Choosing N-representability conditions beyond P, Q and G: 5 electrons in 5 orbitals of the cyclohexadienyl radical with its C6–H12 and C6–H13 bonds stretched to 1.85 Å

The cyclohexadienyl radical (C₆H₇, SMILES C1=C[CH]C=CC1, with its heavy atoms numbered from the left), with its C6–H12 and C6–H13 bonds stretched from 1.10 to 1.85 Å. We keep 5 electrons in 5 localized ROHF/6-31G orbitals of the doublet, and freeze the other 38. Filled in the mean field: 1 = σ(C6–H12), 2 = σ(C6–H13). Half filled: 3 = p(C1) − p(C3) + p(C5) + s(H12) − s(H13). Empty: 4 = σ*(C6–H12), 5 = σ*(C6–H13).

H = Σ h_pq E_pq + ½ Σ (pq|rs)(E_pq E_rs − δ_qr E_ps), where E_pq = a_p†a_q + b_p†b_q, and a and b annihilate up and down electrons. Our bounds are for this finite model, defined by these rounded integrals, with h_pq = h_qp, (pq|rs) = (qp|rs) = (rs|pq) and all others zero. Repulsion integrals under 15 were replaced by their mean field. All energies are in millihartree.
h11 = −1721, h22 = −1721, h33 = −1205, h44 = −1406, h55 = −1406, h12 = −77, h13 = −24, h14 = −239, h15 = 18, h23 = 24, h24 = 18, h25 = −239, h34 = 105, h35 = −105, h45 = −53
(11|11) = 442, (11|22) = 303, (11|33) = 265, (11|44) = 435, (11|55) = 326, (22|22) = 442, (22|33) = 265, (22|44) = 326, (22|55) = 435, (33|33) = 258, (33|44) = 271, (33|55) = 271, (44|44) = 460, (44|55) = 359, (55|55) = 460
(12|12) = 19, (13|13) = 51, (14|14) = 122, (15|15) = 19, (23|23) = 51, (24|24) = 19, (25|25) = 122, (34|34) = 53, (35|35) = 53, (45|45) = 30
(11|12) = 24, (11|13) = 53, (11|14) = 48, (11|15) = −18, (11|23) = 16, (11|25) = 84, (11|34) = −68, (22|12) = 24, (22|13) = −16, (22|14) = 84, (22|23) = −53, (22|24) = −18, (22|25) = 48, (22|35) = 68, (44|12) = 20, (44|13) = 40, (44|14) = 66, (44|23) = 17, (44|25) = 97, (44|34) = −63, (55|12) = 20, (55|13) = −17, (55|14) = 97, (55|23) = −40, (55|25) = 66, (55|35) = 63
(12|45) = 19, (13|14) = −42, (13|15) = −15, (13|34) = −48, (13|45) = 22, (14|25) = 56, (14|34) = 28, (14|35) = 21, (15|34) = 18, (23|24) = 15, (23|25) = 42, (23|35) = −48, (23|45) = −22, (24|35) = −18, (25|34) = −21, (25|35) = −28, (34|45) = −15, (35|45) = 15

How cheaply can we bound the energy E of the lowest doublet to within 0.7? The variational 2-RDM (two-electron reduced density matrix) lower bound, or bootstrap, is a semidefinite program. Its unknowns are the one- and two-body moments (expectation values), and it minimizes ⟨H⟩ under conditions that the true state meets. The moments that it finds, the minimizer, need not be those of any state. They can be taken real, and averaged over spin rotations. For an open shell, averaging over rotations makes the program smaller but the bound weaker. We start with the sum rules ⟨N⟩ = 5, ⟨E_pq N⟩ = 5⟨E_pq⟩ and ⟨S²⟩ = ¾, and with ⟨O†O⟩ ≥ 0 for every O that removes two electrons (the P condition), adds two (Q) or moves one (G). At each step we try further conditions, going on to larger ones, up to a limit, if none gains much. We shortlist them by their results, and from that list keep the cheapest that meets the target, or else the cheapest that gains at least nine tenths as much as the best.

For orbital 1, say, α1 = a1†a1, β1 = b1†b1, α1′ = 1 − α1, n1 = E11, m1 = 2 − n1, q1 = n1 − 1, S1 is its spin, and z1 and s1 project on zero and single occupation. A configuration lists the number of electrons in each orbital. The upper bound comes from a trial state, here the lowest doublet eigenvector, at −5154.55. Its main configurations, with their weights rounded down, are 22100 87.2%, 12110 2.5%, 21101 2.5%, 02120 2.2%, 20102 2.2%, 11111 0.72%. Numbers are computed in floating point unless they are called proved. Proved bounds are rounded outwards. Unproved energies and gains can be off by 1 in their last digit, as we round them so that they add up. Working uses the printed numbers, an expectation value given without working uses the unrounded moments, and a 0 may be a small number rounded.

Step 1. P, Q and G give −5170.48, which leaves a gap of 15.93. We show a few of the moments, rounded, in units of 10⁻³. We mostly pick ones that differ a lot from the trial state's, or that a test below depends on.
moment | meaning | trial state | minimizer
z2 | σ(C6–H13) empty | 30 | 45
m1m2 | holes in σ(C6–H12) times holes in σ(C6–H13) | 17 | 85
m1n5 | holes in σ(C6–H12) times electrons in σ*(C6–H13) | 23 | 82
m2n5 | holes in σ(C6–H13) times electrons in σ*(C6–H13) | 149 | 197
S2·S4 | spin correlation of σ(C6–H13) and σ*(C6–H12) | 2 | 9
S3·S5 | spin correlation of orbital 3 and σ*(C6–H13) | −14 | −8
E41E52 | electrons from σ(C6–H12) to σ*(C6–H12) and from σ(C6–H13) to σ*(C6–H13) | −154 | −239
Against the trial state, the minimizer changes the terms of H that move no electrons by +13.3. Among the others, it saves most on moving two electrons from σ(C6–H12) and σ(C6–H13) to σ*(C6–H12) and σ*(C6–H13) (−9.5), then a pair from σ(C6–H12) to σ*(C6–H12) (−6.0), then a pair from σ(C6–H13) to σ*(C6–H13) (−6.0).

To find the numbered tests, we scan thousands of simple inequalities at the minimizer, and pick a few that it breaks, favouring short ones with a large estimated gain. For contrast, we sometimes add one that it meets.

Erdahl's T1 condition is ⟨O†O + OO†⟩ ≥ 0 for any sum O of products of three annihilators. The three-body terms cancel.
(1) This tests the amplitude for moving an electron from σ(C6–H13) to σ*(C6–H13) with the T1 operators u = a2b3a5, v = a2b2a3 and w = a3a5b5, writing (u,v) for ⟨u†v + vu†⟩.
(u,u) = ⟨α2β3α5 + α2′β3′α5′⟩ = ⟨α2′ − α2′β3 − α2′α5 + β3α5⟩ = 57 − 28 − 51 + 33 = 11
(v,v) = ⟨α2β2α3 + α2′β2′α3′⟩ = ⟨α3 + α2′β2′ − α2′α3 − β2′α3⟩ = 500 + 45 − 34 − 28 = 483
(w,w) = ⟨α3α5β5 + α3′α5′β5′⟩ = ⟨1 − α3 − α5 − β5 + α3α5 + α3β5 + α5β5⟩ = 1000 − 500 − 57 − 57 + 28 + 33 + 43 = 490
(u,v) = ⟨a5†b3†b2a3⟩ = 76
(u,w) = ⟨−a3†b5†b3a2⟩ = −76
(v,w) = ⟨a5†b5†b2a2⟩ = −176
For O = 8u − v + w, (O,O) = 64(11) + 483 + 490 − 16(76) + 16(−76) − 2(−176) = −403, which is impossible. The trial state gives 121. Mixing in 403/524 ≈ 77% of the trial state would repair it, so alone it can close at most that much of the gap.

T2 is like T1, but for products of a creator followed by two annihilators.
(2) This tests the amplitude for moving an electron from σ(C6–H13) to σ*(C6–H13) with the T2 operators u = b2†a2a5, v = b4†a4a5 and w = b3†a2a3.
(u,u) = ⟨α2β2′α5 + α2′β2α5′⟩ = ⟨α2′ − α2′β2′ − α2′α5 + β2′α5⟩ = 57 − 45 − 51 + 48 = 9
(v,v) = ⟨α4β4′α5 + α4′β4α5′⟩ = ⟨β4 − α4β4 + α4α5 − β4α5⟩ = 57 − 43 + 15 − 22 = 7
(w,w) = ⟨α2α3β3′ + α2′α3′β3⟩ = ⟨α3 − α2′α3 + α2′β3 − α3β3⟩ = 500 − 34 + 28 − 4 = 490
(u,v) = ⟨−a2†b4†b2a4⟩ = 6
(u,w) = ⟨−a5†b3†b2a3⟩ = −76
(v,w) = 0
For O = 6u − 3v + w, (O,O) = 36(9) + 9(7) + 490 − 36(6) + 12(−76) − 6(0) = −251, which is impossible. The trial state gives 454. So alone it can close at most 251/705 ≈ 36% of the gap.

T2′ extends T2 by letting each of its two squares add its own single annihilators, on any of the same orbitals, to O. Braces limit O to some orbitals. Three sets in braces give the orbitals for each of O's three factors. Doublet or quartet limits O to that spin. We can ask that a few orbitals have a positive reduced density matrix, with only the electron numbers and spins that the other orbitals can complete. Its higher moments are new unknowns, shared with any other condition on those orbitals.
A condition's cost is its number of Lagrange multipliers: one for an equation or inequality, and r(r + 1)/2 for each spin block with r rows, which makes 1000 for P, Q and G. Its least eigenvalue is that of its matrix at the current minimizer, in the moments' units, with a row for each distinct product of operators. Its gain is the rise in the bound when we add it and solve again. A density matrix has a row for each allowed state. Higher moments are chosen to make the least eigenvalue as large as possible, even where kept conditions share them.
To search for good orbitals for a type of condition, we estimate the gains of many choices, solve with up to three of the most promising, and list the best. Other candidates may just take the orbitals of a numbered test. In all we solve with 22 conditions, and list 10.
condition | cost | least eigenvalue | gain
(1) alone | 1 | – | 0.55
(2) alone | 1 | – | 0.20
(2) with any coefficients | 6 | −5.6 | 0.20
density matrix of {2,4} | 15 | −1.9 | 0.06
quartet T2 on {1,3}†{1,5}{4,5} | 21 | −4.4 | 0.19
doublet T1 on {5}{1,2}{4,5} | 21 | −7.9 | 0.33
T1 on {2,3,5} | 37 | −9.8 | 1.14
T1 on {1}{1,3,5}{3,4,5} | 72 | −11 | 1.31
T2′ on {2,4} | 81 | −7.0 | 0.05
T2 on {2,5}†{1,4}{1,3,4} | 157 | −14 | 2.02
We keep T2 on {2,5}†{1,4}{1,3,4}, and the gap falls to 13.91.

Step 2.
moment | meaning | trial state | minimizer
z2 | σ(C6–H13) empty | 30 | 49
m1m2 | holes in σ(C6–H12) times holes in σ(C6–H13) | 17 | 53
m2n5 | holes in σ(C6–H13) times electrons in σ*(C6–H13) | 149 | 199
S2·S5 | spin correlation of σ(C6–H13) and σ*(C6–H13) | 2 | −4
E41E52 | electrons from σ(C6–H12) to σ*(C6–H12) and from σ(C6–H13) to σ*(C6–H13) | −154 | −214

(3) This tests the amplitude for moving an electron from σ(C6–H13) to σ*(C6–H13) with the T2 operators u = b2†a2a5, v = b3†a2a5 and w = b3†a2a3.
(u,u) = ⟨α2β2′α5 + α2′β2α5′⟩ = ⟨α2′ − α2′β2′ − α2′α5 + β2′α5⟩ = 57 − 49 − 51 + 49 = 6
(v,v) = ⟨α2β3′α5 + α2′β3α5′⟩ = ⟨α5 + α2′β3 − α2′α5 − β3α5⟩ = 58 + 28 − 51 − 32 = 3
(w,w) = ⟨α2α3β3′ + α2′α3′β3⟩ = ⟨α3 − α2′α3 + α2′β3 − α3β3⟩ = 501 − 33 + 28 − 6 = 490
(u,v) = ⟨b3†b2α2′ − b3†b2α5⟩ = 10 − 5 = 5
(u,w) = ⟨−a5†b3†b2a3⟩ = −73
(v,w) = ⟨a5†a3 − a5†a3α2′ − a5†a3β3⟩ = 3 − 8 − 7 = −12
For O = 7u − 2v + w, (O,O) = 49(6) + 4(3) + 490 − 28(5) + 14(−73) − 4(−12) = −318, which is impossible. The trial state gives 376.

(4) This tests the amplitude for moving two electrons from σ(C6–H12) and σ*(C6–H12) to orbital 3 and σ*(C6–H13) with the T1 operators u = a2a3a5 and v = a1a2a4.
(u,u) = ⟨α2α3α5 + α2′α3′α5′⟩ = ⟨α2′ − α2′α3 − α2′α5 + α3α5⟩ = 57 − 33 − 51 + 25 = −2, which is already impossible
(v,v) = ⟨α1α2α4 + α1′α2′α4′⟩ = ⟨α4 + α1′α2′ − α1′α4 − α2′α4⟩ = 55 + 12 − 48 − 13 = 6
(u,v) = ⟨−a3†a5†a4a1⟩ = 7
For O = 2u − v, (O,O) = 4(−2) + 6 − 4(7) = −30, which is impossible. The trial state gives 7.9. So alone it can close at most 30/37.9 ≈ 79% of the gap.

We solve with 17 conditions, and list 9.
condition | cost | least eigenvalue | gain
(4) alone | 1 | – | 0.41
quartet T2 on {2,3,4}†{2,5}{4,5} | 45 | −7.1 | 0.45
T1 on {2}{1,3}{4,5} | 46 | −6.8 | 0.74
(3) for every choice of orbitals | 60 | – | 0.23
T1 on {1}{1,3,5}{3,4,5} | 72 | −10 | 0.85
T2′ on {3,4} | 81 | −3.3 | 0.02
density matrix of {2,3,5} | 103 | −1.2 | 1.92
T1 on {2,3}{2,3,5}{3,4,5} | 146 | −12 | 2.62
doublet T1 on {3,4}{3,5}{1,2,3} | 171 | −12 | 1.74
We keep T1 on {2,3}{2,3,5}{3,4,5}, and the gap falls to 11.29.

Step 3. The unit is now 10⁻⁴.
moment | meaning | trial state | minimizer
z1 | σ(C6–H12) empty | 304 | 456
m1m2 | holes in σ(C6–H12) times holes in σ(C6–H13) | 174 | 517
m1n4 | holes in σ(C6–H12) times electrons in σ*(C6–H12) | 1487 | 1833
m2n4 | holes in σ(C6–H13) times electrons in σ*(C6–H12) | 225 | 616
E41E52 | electrons from σ(C6–H12) to σ*(C6–H12) and from σ(C6–H13) to σ*(C6–H13) | −1539 | −1998

(5) This tests the amplitude for moving an electron from σ(C6–H12) to σ*(C6–H12) with the T1 operators u = a1b3a4, v = a1b1a3, w = a1b1a5 and x = a3a4b4.
(u,u) = ⟨α1β3α4 + α1′β3′α4′⟩ = ⟨α1′ − α1′β3 − α1′α4 + β3α4⟩ = 127
(v,v) = ⟨α1β1α3 + α1′β1′α3′⟩ = ⟨α3 + α1′β1′ − α1′α3 − β1′α3⟩ = 4833
(w,w) = ⟨α1β1α5 + α1′β1′α5′⟩ = ⟨α5 + α1′β1′ − α1′α5 − β1′α5⟩ = 765
(x,x) = ⟨α3α4β4 + α3′α4′β4′⟩ = ⟨1 − α3 − α4 − β4 + α3α4 + α3β4 + α4β4⟩ = 4858
(u,v) = ⟨a4†b3†b1a3⟩ = 762
(u,w) = ⟨a4†b3†b1a5⟩ = −76
(u,x) = ⟨−a3†b4†b3a1⟩ = −762
(v,w) = ⟨a5†a3 − a5†a3α1′ − a5†a3β1′⟩ = 40
(v,x) = ⟨a4†b4†b1a1⟩ = −1719
(w,x) = 0
For O = 9u − v + w + x, (O,O) = 81(127) + 4833 + 765 + 4858 − 18(762) + 18(−76) + 18(−762) − 2(40) − 2(−1719) + 2(0) = −4699, which is impossible. The trial state gives 1394. So alone it can close at most 4699/6093 ≈ 77% of the gap.

(6) This tests the amplitude for moving an electron from σ(C6–H12) to σ*(C6–H12) with the T2 operators u = b1†a1a4, v = b3†a1a3, w = b3†a1a5 and x = b5†a1a3.
(u,u) = ⟨α1β1′α4 + α1′β1α4′⟩ = ⟨α1′ − α1′β1′ − α1′α4 + β1′α4⟩ = 91
(v,v) = ⟨α1α3β3′ + α1′α3′β3⟩ = ⟨α3 − α1′α3 + α1′β3 − α3β3⟩ = 4851
(w,w) = ⟨α1β3′α5 + α1′β3α5′⟩ = ⟨α5 + α1′β3 − α1′α5 − β3α5⟩ = 405
(x,x) = ⟨α1α3β5′ + α1′α3′β5⟩ = ⟨α3 − α1′α3 + α1′β5 − α3β5⟩ = 4472
(u,v) = ⟨−a4†b3†b1a3⟩ = −762
(u,w) = ⟨−a4†b3†b1a5⟩ = 76
(u,x) = ⟨−a4†b5†b1a3⟩ = 264
(v,w) = ⟨a5†a3 − a5†a3α1′ − a5†a3β3⟩ = −43
(v,x) = ⟨b5†b3α1′ − b5†b3α3⟩ = −83
(w,x) = ⟨−a5†b5†b3a3⟩ = 0
For O = 13u + 2v − 2w − x, (O,O) = 169(91) + 4(4851) + 4(405) + 4472 + 52(−762) − 52(76) − 26(264) − 8(−43) − 4(−83) + 4(0) = −8889, which is impossible. The trial state gives 15436. So alone it can close at most 8889/24325 ≈ 37% of the gap.

(7) The spin of σ(C6–H12) can't pair fully with orbital 3 and σ*(C6–H12) at once. They have spin j ≤ 1, and its product with a spin ½ is at least −(j + 1)/2. So S1·(S3 + S4) ≥ −s1.
⟨s1 + S1·S3 + S1·S4⟩ = 201 + (−106) + (−14) = 81, so it holds. The trial state gives 280.

We solve with 25 conditions, and list 12.
condition | cost | least eigenvalue | gain
(6) alone | 1 | – | 0.14
(5) alone | 1 | – | 0.55
T1 on {1,4}{1,4}{3,5} | 39 | −96 | 0.71
T2′ on {1,2} | 81 | 78 | 0.00
density matrix of {1,3,4} | 103 | −11 | 1.22
(6) for every choice of orbitals | 120 | – | 0.14
T1 on {2,3}{4,5}{1,2,3} | 157 | −124 | 1.69
doublet T1 on {3}{1,2,4}{1,2,3,4,5} | 171 | −121 | 1.51
quartet T2 on {1,4,5}†{1,4,5}{3,4,5} | 171 | −99 | 1.07
T1 on {1,3,4,5} | 220 | −125 | 2.58
quartet T2 on {1,3,4,5} | 300 | −113 | 1.53
density matrices of {1,2,3}, {1,3,4} and {3,4,5} | 309 | −11 | 1.89
We keep T1 on {1,3,4,5}, and the gap falls to 8.71.

Step 4.
moment | meaning | trial state | minimizer
m1n4 | holes in σ(C6–H12) times electrons in σ*(C6–H12) | 1487 | 1680
m1n5 | holes in σ(C6–H12) times electrons in σ*(C6–H13) | 225 | 657
m2n4 | holes in σ(C6–H13) times electrons in σ*(C6–H12) | 225 | 675
m2n5 | holes in σ(C6–H13) times electrons in σ*(C6–H13) | 1487 | 1720
E41E52 | electrons from σ(C6–H12) to σ*(C6–H12) and from σ(C6–H13) to σ*(C6–H13) | −1539 | −1993
Against the trial state, the minimizer changes the terms of H that move no electrons by +13.4. Among the others, it saves most on moving two electrons from σ(C6–H12) and σ(C6–H13) to σ*(C6–H12) and σ*(C6–H13) (−5.1), then a pair from σ(C6–H13) to σ*(C6–H13) (−2.4), then a pair from σ(C6–H12) to σ*(C6–H12) (−1.9).

(8) This tests the amplitude for moving two electrons from σ(C6–H12) and σ*(C6–H12) to σ(C6–H13) and σ*(C6–H13) with the T1 operators u = a1a3a4, v = a2a3a5 and w = a1a4a5.
(u,u) = ⟨α1α3α4 + α1′α3′α4′⟩ = ⟨α1′ − α1′α3 − α1′α4 + α3α4⟩ = 572 − 373 − 422 + 237 = 14
(v,v) = ⟨α2α3α5 + α2′α3′α5′⟩ = ⟨α2′ − α2′α3 − α2′α5 + α3α5⟩ = 578 − 375 − 432 + 245 = 16
(w,w) = ⟨α1α4α5 + α1′α4′α5′⟩ = ⟨α1′ − α1′α4 − α1′α5 + α4α5⟩ = 572 − 422 − 148 + 125 = 127
(u,v) = ⟨a2†a5†a4a1⟩ = −45
(u,w) = ⟨a5†a3α1′ − a5†a3α4⟩ = −14 − 19 = −33
(v,w) = ⟨a1†a4†a3a2⟩ = −11
For O = 3u + 3v + w, (O,O) = 9(14) + 9(16) + 127 + 18(−45) + 6(−33) + 6(−11) = −677, which is impossible. The trial state gives 132. So alone it can close at most 677/809 ≈ 84% of the gap.

We solve with 18 conditions, and list 8.
condition | cost | least eigenvalue | gain
(8) alone | 1 | – | 0.28
(8) with any coefficients | 6 | −36 | 0.31
T2′ on {1,2} | 81 | 109 | 0.00
density matrix of {2,3,5} | 103 | −3.0 | 0.44
doublet T1 on {5}{1,2,3}{3,4,5} | 105 | −104 | 0.84
quartet T2 on {2,3,4}†{2,5}{3,4,5} | 120 | −61 | 0.64
density matrices of {1,2,3}, {1,3,4} and {3,4,5} | 309 | −11 | 0.47
T1 on {1,2}{2,4,5}{2,3,4,5} | 396 | −161 | 3.00
We keep T1 on {1,2}{2,4,5}{2,3,4,5}, and the gap falls to 5.71.

Step 5.
moment | meaning | trial state | minimizer
m1m2 | holes in σ(C6–H12) times holes in σ(C6–H13) | 174 | 360
m1n5 | holes in σ(C6–H12) times electrons in σ*(C6–H13) | 225 | 413
m2n4 | holes in σ(C6–H13) times electrons in σ*(C6–H12) | 225 | 429
E41² | a pair from σ(C6–H12) to σ*(C6–H12) | −3037 | −3159
E41E52 | electrons from σ(C6–H12) to σ*(C6–H12) and from σ(C6–H13) to σ*(C6–H13) | −1539 | −1847

We solve with 18 conditions, and list 8.
condition | cost | least eigenvalue | gain
T2′ on {1,2} | 81 | 104 | 0.00
density matrix of {2,3,5} | 103 | −1.2 | 0.10
T1 on {1,2}{1,3}{4,5} | 126 | −47 | 0.13
quartet T2 on {1,2,4,5}†{1,4,5}{3,4,5} | 300 | −26 | 0.26
doublet T1 on {1,3}{1,4,5}{2,3,4,5} | 435 | −81 | 1.24
T2′ on {2,3,5} | 606 | −7.2 | 0.01
all of T1 | 875 | −89 | 2.91
T2 on {1,2,3,4,5}†{1,4}{1,3,4} | 940 | −28 | 0.17
We keep all of T1, and the gap falls to 2.80.

Step 6.
moment | meaning | trial state | minimizer
q3 | excess electrons in orbital 3 | 18 | 64
S1·S5 | spin correlation of σ(C6–H12) and σ*(C6–H13) | 15 | 42
S2·S4 | spin correlation of σ(C6–H13) and σ*(C6–H12) | 15 | 42
E41² | a pair from σ(C6–H12) to σ*(C6–H12) | −3037 | −3132
E41E52 | electrons from σ(C6–H12) to σ*(C6–H12) and from σ(C6–H13) to σ*(C6–H13) | −1539 | −1721

We solve with 13 conditions, and list 8.
condition | cost | least eigenvalue | gain
quartet T2 on {1,3,4,5} | 300 | −8.1 | 0.05
density matrices of {1,2,3}, {1,2,4}, {1,2,5} and {1,3,4} | 412 | −0.20 | 0.02
doublet T1 on {1,3}{1,4,5}{2,3,4,5} | 435 | 1.2 | 0.00
T2′ on {1,2,3} | 606 | 18 | 0.00
density matrix of {1,3,4,5} | 750 | −1.1 | 0.80
quartet T2 | 1275 | −20 | 0.34
T2 on {2,3,4,5}†{2,3,4}{2,3,5} | 1896 | −8.1 | 0.05
T2 on {1,2,3,4,5}†{1,3,4}{1,2,3,4,5} | 6600 | −18 | 0.27
The last addition has cut the gain of doublet T1 on {1,3}{1,4,5}{2,3,4,5} from 1.24 to 0.00. We keep the density matrix of {1,3,4,5}, and the gap falls to 2.00.

Step 7.
moment | meaning | trial state | minimizer
m1 | holes in σ(C6–H12) | 995 | 1042
S2·S4 | spin correlation of σ(C6–H13) and σ*(C6–H12) | 15 | 34
S2·S5 | spin correlation of σ(C6–H13) and σ*(C6–H13) | 20 | 7
E41E52 | electrons from σ(C6–H12) to σ*(C6–H12) and from σ(C6–H13) to σ*(C6–H13) | −1539 | −1759
E52E43 | electrons from σ(C6–H13) to σ*(C6–H13) and from orbital 3 to σ*(C6–H12) | 353 | 439
Against the trial state, the minimizer changes the terms of H that move no electrons by +3.23. Among the others, it saves most on moving two electrons from σ(C6–H12) and σ(C6–H13) to σ*(C6–H12) and σ*(C6–H13) (−2.46).

We solve with 3 conditions, and list 2.
condition | cost | least eigenvalue | gain
density matrix of {2,3,4,5} | 750 | −0.92 | 0.87
quartet T2 | 1275 | −9.0 | 0.07
We keep the density matrix of {2,3,4,5}, and the gap falls to 1.13.

Step 8.
moment | meaning | trial state | minimizer
n4 | electrons in σ*(C6–H12) | 986 | 1011
S1·S4 | spin correlation of σ(C6–H12) and σ*(C6–H12) | 20 | 13
S2·S5 | spin correlation of σ(C6–H13) and σ*(C6–H13) | 20 | 13
E41² | a pair from σ(C6–H12) to σ*(C6–H12) | −3037 | −3052
E51E42 | electrons from σ(C6–H12) to σ*(C6–H13) and from σ(C6–H13) to σ*(C6–H12) | 208 | 481

We solve with 3 conditions, and list 2.
condition | cost | least eigenvalue | gain
density matrix of {1,2,3,4} | 750 | −0.09 | 0.13
quartet T2 | 1275 | −0.18 | 0.00
We keep the density matrix of {1,2,3,4}, and the gap falls to 1.00.

We stop here, at our limit of eight steps.

These eight additions cost 4044, and fall short of the target. Leaving out each addition in turn would lose 0.00, 0.00, 0.00, 0.00, 0.40, 0.69, 0.66 and 0.13. For comparison, P, Q and G would leave 2.80 with all of T1 at a cost of 875, or 0.70 with all of T2′ at a cost of 10455.

For the member of the multiplet with Sz = S, which S₊ annihilates, instead of the average over rotations, P, Q and G alone would cost 2795 and leave an energy gap of 6.33.

For the conditions that we kept, the Lagrange multipliers write H as a constant plus terms with nonnegative expectation values (a sum-of-squares certificate, too long to print). Rounding them and the trial state, checking in exact arithmetic and rounding the result outwards proves −5155.56 ≤ E ≤ −5154.54.
Evaluating the certificate in the trial state shows where the remaining gap is, rounded so as to add up: 0.01 in Q, 0.79 in G, 0.11 in all of T1, 0.02 in the density matrix of {1,3,4,5}, 0.04 in the density matrix of {2,3,4,5} and 0.03 in the density matrix of {1,2,3,4}. The other conditions have under 0.01 each.